Smearing bounds for an electron gas in four bands

Point charges Z fill space on a rigid background of charge density −3/(4πr_s³), with Coulomb forces, in Hartree units. We bound the ground-state energy per particle, ε, at r_s = 0.5, 1.5, 8 and 100.

Species | Fixed share | Z | Principal masses | Statistics
A | 0.2 | 1 | 1, 1, 2 | Fermi, eight flavours
B | 0.2 | 1 | 2, 2, 4 | Fermi, four flavours
C | 0.2 | 1 | 3, 3, 6 | Fermi, two flavours
D | 0.4 | 1 | 4, 4, 80 | Fermi, two flavours

Bounds are rounded outwards (lower ones down, upper ones up) unless marked ≈, and each species' trial energy is rounded up. Gaps come from the printed numbers.

Following Lieb and Narnhofer, smear each charge over a radius R, with a share Q(y) of it within yR. By Newton's theorem that lowers the repulsion, and with the self-energies Z²α/R added the electrostatic energy is positive. Here α = (1 + ∫₀¹Q²/y² dy)/2. The background costs ZβR²/(2r_s³) more, with β = ∫₀¹y² dQ. The best R = r_s∛(Zα/β) bounds the potential energy by −cZ^(5/3)/r_s, where c = (3/2)∛(α²β).

(a) The density ∝ y(1 + 5y)(1 − y⁴) has Q = (18/41)y⁴ + (72/41)y⁵ − (9/41)y⁸ − (40/41)y⁹, so Q²/y² = (324/1681)y⁶ + (2592/1681)y⁷ + (5184/1681)y⁸ − (324/1681)y¹⁰ − (2736/1681)y¹¹ − (5760/1681)y¹² + (81/1681)y¹⁴ + (720/1681)y¹⁵ + (1600/1681)y¹⁶. Then 2α = 1 + 324/11767 + 324/1681 + 576/1681 − 324/18491 − 228/1681 − 5760/21853 + 27/8405 + 45/1681 + 1600/28577 = 176234169/143027885, and β = 12/41 + 360/287 − 36/205 − 360/451 = 9048/15785. So ∛(α/β) = 1.024 and c ≤ 0.9022.

(b) The density ∝ y²(1 + y³)(1 − y) has Q = (72/17)y⁵ − (60/17)y⁶ + (45/17)y⁸ − (40/17)y⁹, so Q²/y² = (5184/289)y⁸ − (8640/289)y⁹ + (3600/289)y¹⁰ + (6480/289)y¹¹ − (11160/289)y¹² + (4800/289)y¹³ + (2025/289)y¹⁴ − (3600/289)y¹⁵ + (1600/289)y¹⁶. Then 2α = 1 + 576/289 − 864/289 + 3600/3179 + 540/289 − 11160/3757 + 2400/2023 + 135/289 − 225/289 + 1600/4913 = 6071427/4917913, and β = 360/119 − 45/17 + 36/17 − 360/187 = 747/1309. So ∛(α/β) = 1.027 and c ≤ 0.9020.

(c) The density ∝ y²(1 + 4y³)(1 − y³) has Q = (88/93)y⁵ + (55/31)y⁸ − (160/93)y¹¹, so Q²/y² = (7744/8649)y⁸ + (9680/2883)y¹¹ − (935/8649)y¹⁴ − (17600/2883)y¹⁷ + (25600/8649)y²⁰. Then 2α = 1 + 7744/77841 + 2420/8649 − 187/25947 − 8800/25947 + 25600/181629 = 639628/544887, and β = 440/651 + 44/31 − 1760/1209 = 1804/2821. So ∛(α/β) = 0.9718 and c ≤ 0.9060.

The uniform ball has α = β = 3/5 and c = 9/10, the best of these. Ideal Fermi seas, with the masses' geometric mean, bound the kinetic energy by (0.2 × 0.11903 + 0.2 × 0.094472 + 0.2 × 0.099977 + 0.4 × 0.055248)/r_s² ≈ 0.084795/r_s². From above, fermions take the best of a Fermi sea, a polarized one and a polarized determinant of Gaussians on a bcc lattice. The species are either mixed but independent, or apart in neutral domains, and the table has each one's energy per particle.

r_s | 0.5 | 1.5 | 8 | 100
ε ≥, (a) | −1.466 | −0.5638 | −0.1115 | −0.009014
ε ≥, (b) | −1.465 | −0.5637 | −0.1115 | −0.009012
ε ≥, (c) | −1.473 | −0.5664 | −0.1120 | −0.009052
ε ≥, uniform balls | −1.461 | −0.5624 | −0.1112 | −0.008992
A mixed | 0.143 (sea) | −0.0584 (sea) | −0.0385 (crystal) | −0.004626 (crystal)
B mixed | −0.042 (sea) | −0.1168 (polarized) | −0.0463 (crystal) | −0.004805 (crystal)
C mixed | −0.130 (sea) | −0.1582 (crystal) | −0.0498 (crystal) | −0.004884 (crystal)
D mixed | −0.361 (polarized) | −0.2281 (crystal) | −0.0651 (crystal) | −0.006208 (crystal)
ε ≤, mixed | −0.150 | −0.1579 | −0.0529 | −0.005346
A apart | 0.821 (sea) | −0.0357 (sea) | −0.0519 (crystal) | −0.007588 (crystal)
B apart | 0.386 (sea) | −0.1171 (sea) | −0.0692 (crystal) | −0.007990 (crystal)
C apart | 0.263 (sea) | −0.1745 (polarized) | −0.0770 (crystal) | −0.008168 (crystal)
D apart | −0.360 (sea) | −0.2617 (crystal) | −0.0845 (crystal) | −0.008337 (crystal)
ε ≤, apart | 0.150 | −0.1701 | −0.0734 | −0.008084
best gap/(0.9/r_s) | 73% | 65% | 34% | 10%